Ground-state bootstrap of three planar rotors with ferromagnetic coupling

The angles φⱼ have period 2π, and nⱼ = −i ∂/∂φⱼ has no cut-off. H = n₁² + 0.5n₂² + n₃² + V, with
  V = −4 cos(φ₁ − φ₃) − 4 cos(φ₂ − φ₃) + cos 3φ₃.
Bound the ground energy E₀ on both sides.

Bounds are rounded outwards (lower ones down, upper ones up). Gaps and growth factors come from the printed numbers.

The ground state is invariant under (φ₁, φ₂, φ₃) → (−φ₁, −φ₂, −φ₃). For an angle θ, write i[H, θ] = 2κm with [θ, m] = i, and V′ = i[m, V]. The stationarity of m sin tθ is the recursion 2κt⟨m cos tθ m⟩ = ⟨V′ sin tθ⟩ − ½κt³⟨cos tθ⟩. For instance, at t = 1:
  θ = φ₁ − φ₃: κ = 2, m = 0.5n₁ − 0.5n₃, V′ = 4 sin(φ₁ − φ₃) + 2 sin(φ₂ − φ₃) + 1.5 sin 3φ₃
    ⟨m cos θ m⟩ = (8 − 4⟨cos(φ₁ − φ₃)⟩ + 4⟨cos(φ₁ − φ₂)⟩ − 3⟨cos(φ₁ + 2φ₃)⟩ − 8⟨cos(2φ₁ − 2φ₃)⟩ − 4⟨cos(φ₁ + φ₂ − 2φ₃)⟩ + 3⟨cos(φ₁ − 4φ₃)⟩)/16
  θ = φ₂ − φ₃: κ = 1.5, m = (n₂ − 2n₃)/3, V′ = (8 sin(φ₁ − φ₃) + 12 sin(φ₂ − φ₃) + 6 sin 3φ₃)/3
    ⟨m cos θ m⟩ = (24 + 16⟨cos(φ₁ − φ₂)⟩ − 9⟨cos(φ₂ − φ₃)⟩ − 12⟨cos(φ₂ + 2φ₃)⟩ − 16⟨cos(φ₁ + φ₂ − 2φ₃)⟩ − 24⟨cos(2φ₂ − 2φ₃)⟩ + 12⟨cos(φ₂ − 4φ₃)⟩)/36
  θ = 3φ₃: κ = 9, m = (1/3)n₃, V′ = (−4 sin(φ₁ − φ₃) − 4 sin(φ₂ − φ₃) − 3 sin 3φ₃)/3
    ⟨m cos θ m⟩ = (−3 + 4⟨cos(φ₁ + 2φ₃)⟩ + 4⟨cos(φ₂ + 2φ₃)⟩ − 27⟨cos 3φ₃⟩ − 4⟨cos(φ₁ − 4φ₃)⟩ − 4⟨cos(φ₂ − 4φ₃)⟩ + 3⟨cos 6φ₃⟩)/108

For a real periodic F, H is the local energy ε = (H exp F)/exp F plus a positive form in the operators ∂ⱼ − ∂ⱼF. Take
  F = 0.7 cos(φ₁ − φ₃) + 0.7 cos(φ₂ − φ₃) − 0.1 cos 3φ₃
  ∂₁F = −0.7 sin(φ₁ − φ₃)
  ∂₂F = −0.7 sin(φ₂ − φ₃)
  ∂₃F = 0.7 sin(φ₁ − φ₃) + 0.7 sin(φ₂ − φ₃) + 0.3 sin 3φ₃
  ε = −0.9025 − 2.6 cos(φ₁ − φ₃) − 0.49 cos(φ₁ − φ₂) − 2.95 cos(φ₂ − φ₃) + 0.21 cos(φ₁ + 2φ₃) + 0.21 cos(φ₂ + 2φ₃) + 0.1 cos 3φ₃ + 0.49 cos(2φ₁ − 2φ₃) + 0.49 cos(φ₁ + φ₂ − 2φ₃) + 0.3675 cos(2φ₂ − 2φ₃) − 0.21 cos(φ₁ − 4φ₃) − 0.21 cos(φ₂ − 4φ₃) + 0.045 cos 6φ₃
A sum of squares proves ε ≥ −6.1, so E₀ ≥ −6.1. With more harmonics,
  F = 0.93 cos(φ₁ − φ₃) + 0.26 cos(φ₁ − φ₂) + 0.92 cos(φ₂ − φ₃) − 0.09 cos 3φ₃ − 0.03 cos(2φ₁ − 2φ₃) − 0.08 cos(φ₁ + φ₂ − 2φ₃)
  ε = −1.60805 − 1.964 cos(φ₁ − φ₃) − 0.48 cos(φ₁ − φ₂) − 2.6386 cos(φ₂ − φ₃) − 0.0162 cos(2φ₁ + φ₃) − 0.0432 cos(φ₁ + φ₂ + φ₃) + 0.2511 cos(φ₁ + 2φ₃) + 0.2484 cos(φ₂ + 2φ₃) + 0.19 cos 3φ₃ + 0.6145 cos(2φ₁ − 2φ₃) + 0.297 cos(2φ₁ − φ₂ − φ₃) + 0.0507 cos(2φ₁ − 2φ₂) + 0.4312 cos(φ₁ + φ₂ − 2φ₃) + 0.1196 cos(φ₁ − 2φ₂ + φ₃) + 0.6452 cos(2φ₂ − 2φ₃) − 0.2511 cos(φ₁ − 4φ₃) − 0.2484 cos(φ₂ − 4φ₃) − 0.1116 cos(3φ₁ − 3φ₃) − 0.0156 cos(3φ₁ − φ₂ − 2φ₃) − 0.2784 cos(2φ₁ + φ₂ − 3φ₃) − 0.184 cos(φ₁ + 2φ₂ − 3φ₃) + 0.03645 cos 6φ₃ + 0.0162 cos(2φ₁ − 5φ₃) + 0.0432 cos(φ₁ + φ₂ − 5φ₃) + 0.0036 cos(4φ₁ − 4φ₃) + 0.0144 cos(3φ₁ + φ₂ − 4φ₃) + 0.0176 cos(2φ₁ + 2φ₂ − 4φ₃)
Now ε ≥ −5.37, so E₀ ≥ −5.37.

At level L, an operator O combines products of up to L of V's exponentials, and of up to L − 1 with one nⱼ. Every state has ⟨O†O⟩ ≥ 0, and the ground state is stationary and has ⟨O†[H, O]⟩ ≥ 0 too. The least and greatest ⟨H⟩ that they allow bound E₀, by exactly checked semidefinite duals. The gap is from the lower bound to the best trial energy, relative to the zero-point energy, E₀ − min V ≈ 4.26.

L | operators | lower, from ⟨O†O⟩ alone | lower | upper | gap | seconds
1 | 10 | −5.26 | −5.11 | none | 0.087 | 0.08
2 | 46 | −4.783 | −4.757 | 1.68 | 0.0038 | 2

Trial states give E₀ ≤ −4.23 (a product state) and E₀ ≤ −4.741 (all |nⱼ| ≤ 9). With constraints left out at level 2:

restriction | lower | distance from the best trial energy grows by
only multiples of one term's angle | −4.764 | ×1.4
⟨O†[H, O]⟩ ≥ 0 only at level 1, stationarity kept | −4.776 | ×2.2
no product of two exponentials | −4.797 | ×3.5
no new operator uses φ₂ − φ₃ | −4.87 | ×8.1
no new operator uses 3φ₃ | −4.822 | ×5.1

The constraints bound other means too. The last two columns are uncertified.

mean of | certified at level 2, with ⟨H⟩ ≤ the trial energy | an optimum of ⟨O†O⟩ ≥ 0 at level 1 | product state
cos(φ₁ − φ₃) | [0.749, 0.767] | 0.77 | 0.72
cos(φ₂ − φ₃) | [0.788, 0.802] | 0.80 | 0.77
cos 3φ₃ | [−0.214, −0.141] | −0.36 | −0.36
n₁² | [0.481, 0.535] | 0.41 | 0.60
n₁n₂ | [−0.179, −0.137] | −0.091 | 0 within 10⁻⁴
n₃² | [0.811, 0.885] | 0.67 | 1.05

The harmonic approximation min V + ½Σω, with min V ≈ −9 and ω ≈ 1.55, 2.54, 6.10, gives −3.905, which is provably too high.